The scattering parameter of the tail 1/r⁶ + 1/r¹⁰ outside a hard core in two dimensions, |m| = 1, bounded by its Born series

In the continuum in two dimensions, H = −∇² + g v(r) (ħ = 1, mass ½), with v(r) = 1/r⁶ + 1/r¹⁰ outside a hard core at r = 1, where the wavefunction vanishes. At zero energy and |m| = 1 the radial function R approaches r − a/r. How tightly do N Born terms confine a at g = −28 and g = 800, and what changes with v divided by r²?

Bounds are rounded outwards (lower ones down, upper ones up), as is the limit on the eigenvalues x, but coefficients in formulas go to the nearest. Percentages, except shares of μ, come from the printed numbers.

Expand r R = Σ(−g)ⁿfₙ from the free solution f₀ = r² − 1. Later orders are bounded and solve −fₙ₊₁″ + fₙ₊₁′/r = v fₙ with fₙ₊₁(1) = 0. Then a = 1 + m₀g − m₁g² + m₂g³ − …, with mₙ = fₙ₊₁(∞).

v f₀ = 1/r⁴ − 1/r⁶ + 1/r⁸ − 1/r¹⁰
f₁ = 11/120 − 1/(8r²) + 1/(24r⁴) − 1/(48r⁶) + 1/(80r⁸)
m₀ = 11/120 ≈ 0.09166667
v f₁ = 11/(120r⁶) − 1/(8r⁸) + 2/(15r¹⁰) − 7/(48r¹²) + 13/(240r¹⁴) − 1/(48r¹⁶) + 1/(80r¹⁸)
f₂ = 391/201600 − 11/(2880r⁴) + 1/(384r⁶) − 1/(600r⁸) + 7/(5760r¹⁰) − 13/(40320r¹²) + 1/(10752r¹⁴) − 1/(23040r¹⁶)
m₁ = 391/201600 ≈ 0.001939484
m₂ ≈ 0.00005941213, m₃ ≈ 1.916177×10⁻⁶, m₄ ≈ 6.246904×10⁻⁸, m₅ ≈ 2.041688×10⁻⁹, m₆ ≈ 6.677017×10⁻¹¹

These are moments of a positive measure μ on the eigenvalues x of the Birman–Schwinger kernel K = √v (−∇²)⁻¹ √v, and a − 1 = ∫ g dμ/(1 + gx). Here Tr K = 13/240 ≈ 0.054167 and Tr K² = 13/11200 ≈ 0.0011607, which exceeds each x², so 0 < x < 1/29. For g > −29, Jensen's inequality for dμ shows that 1 + (11g/120)/(1 + 391g/18480) is below a for repulsion and above it for attraction. For x dμ it gives a ≤ 1 + 11g/120 − (391g²/201600)/(1 + 0.0306330g). For (1 − 29x)dμ, whose mean is (m₁ − 29m₂)/(m₀ − 29m₁) ≈ 0.00611299, it gives a ≥ 1 + 0.0430541g/(1 + 0.00611299g) + 0.0486125g/(1 + g/29). With m₀m₂ − m₁² ≈ 1.6845×10⁻⁶, m₀m₃ − m₁m₂ ≈ 6.0421×10⁻⁸ and m₁m₃ − m₂² ≈ 1.8659×10⁻¹⁰, the two-point Gauss rule sharpens the first formula to 1 + (11g/120 + 0.00134844g²)/(1 + 0.0358683g + 0.000110769g²). Decimals are shown rounded, while these formulas, the Born sums and the bounds use unrounded ones. The tables use such rules for N moments, fixing nodes at the ends of the range as needed (Radau, Lobatto), and gaps are relative to a − 1 as found by direct integration.

At g = −28 the sector has no bound state, since 28 < 29:
N | Born sum | lower | upper | gap
1 | −1.567 | −73.5 | −1.5 | 372%
2 | −3.087 | −45.7 | −5.2 | 209%
3 | −4.391 | −40.0 | −12.2 | 144%
4 | −5.569 | −36.3 | −17.2 | 99%
5 | −6.644 | −28.9 | −18.253 | 55%
6 | −7.628 | −20.2 | −18.3336 | 9.7%
7 | −8.529 | −18.46 | −18.33801 | 0.63%
Direct integration (uncertified) gives −18.33819, so the four-term sum misses by 66% and the Gauss rule by 5.9%.

At g = 800 the series diverges, its radius being below m₀/m₁ ≈ 47.26:
N | Born sum | lower | upper | gap
1 | 74.33 | 3.5 | 74.4 | 539%
2 | −1167 | 5.0 | 31.0 | 198%
3 | 29250 | 8.2 | 25.7 | 133%
4 | −755600 | 10.3 | 22.2 | 90%
5 | 1.971×10⁷ | 10.7 | 16.5 | 44%
6 | −5.155×10⁸ | 13.25 | 16.3 | 23%
7 | 1.349×10¹⁰ | 13.33 | 14.53 | 9.1%
Direct integration (uncertified) gives 14.16, so the upper bound has 68% of the slack at N = 4.

With v divided by r²:
v f₀ = 1/r⁶ − 1/r⁸ + 1/r¹⁰ − 1/r¹²
f₁ = 1/40 − 1/(24r⁴) + 1/(48r⁶) − 1/(80r⁸) + 1/(120r¹⁰)
m₀ = 1/40 = 0.025
v f₁ = 1/(40r⁸) − 1/(60r¹²) + 1/(48r¹⁴) − 13/(240r¹⁶) + 7/(240r¹⁸) − 1/(80r²⁰) + 1/(120r²²)
f₂ = 1163/3326400 − 1/(1920r⁶) + 1/(7200r¹⁰) − 1/(8064r¹²) + 13/(53760r¹⁴) − 7/(69120r¹⁶) + 1/(28800r¹⁸) − 1/(52800r²⁰)
m₁ = 1163/3326400 ≈ 0.0003496272
m₂ ≈ 6.164818×10⁻⁶, m₃ ≈ 1.124241×10⁻⁷
Now Tr K = 7/240 ≈ 0.029167 and Tr K² = 241/665280 ≈ 0.00036225, so 0 < x < 1/52. For g > −52, 1 + 0.00876040g/(1 + 23197g/5444160) + 0.0162396g/(1 + g/52) ≤ a ≤ 1 + g/40 − (1163g²/3326400)/(1 + 0.0176325g). At g = −28 that is −0.264 ≤ a ≤ −0.241, around the integrated −0.25177, a gap of 1.8% instead of 144%. The Gauss rule 1 + (g/40 + 0.000164166g²)/(1 + 0.0205517g + 0.0000408251g²) gives a ≤ −0.25130. Numerically, the largest x is 1/54.37 instead of 1/30.57, and its share of μ 72% instead of 59%.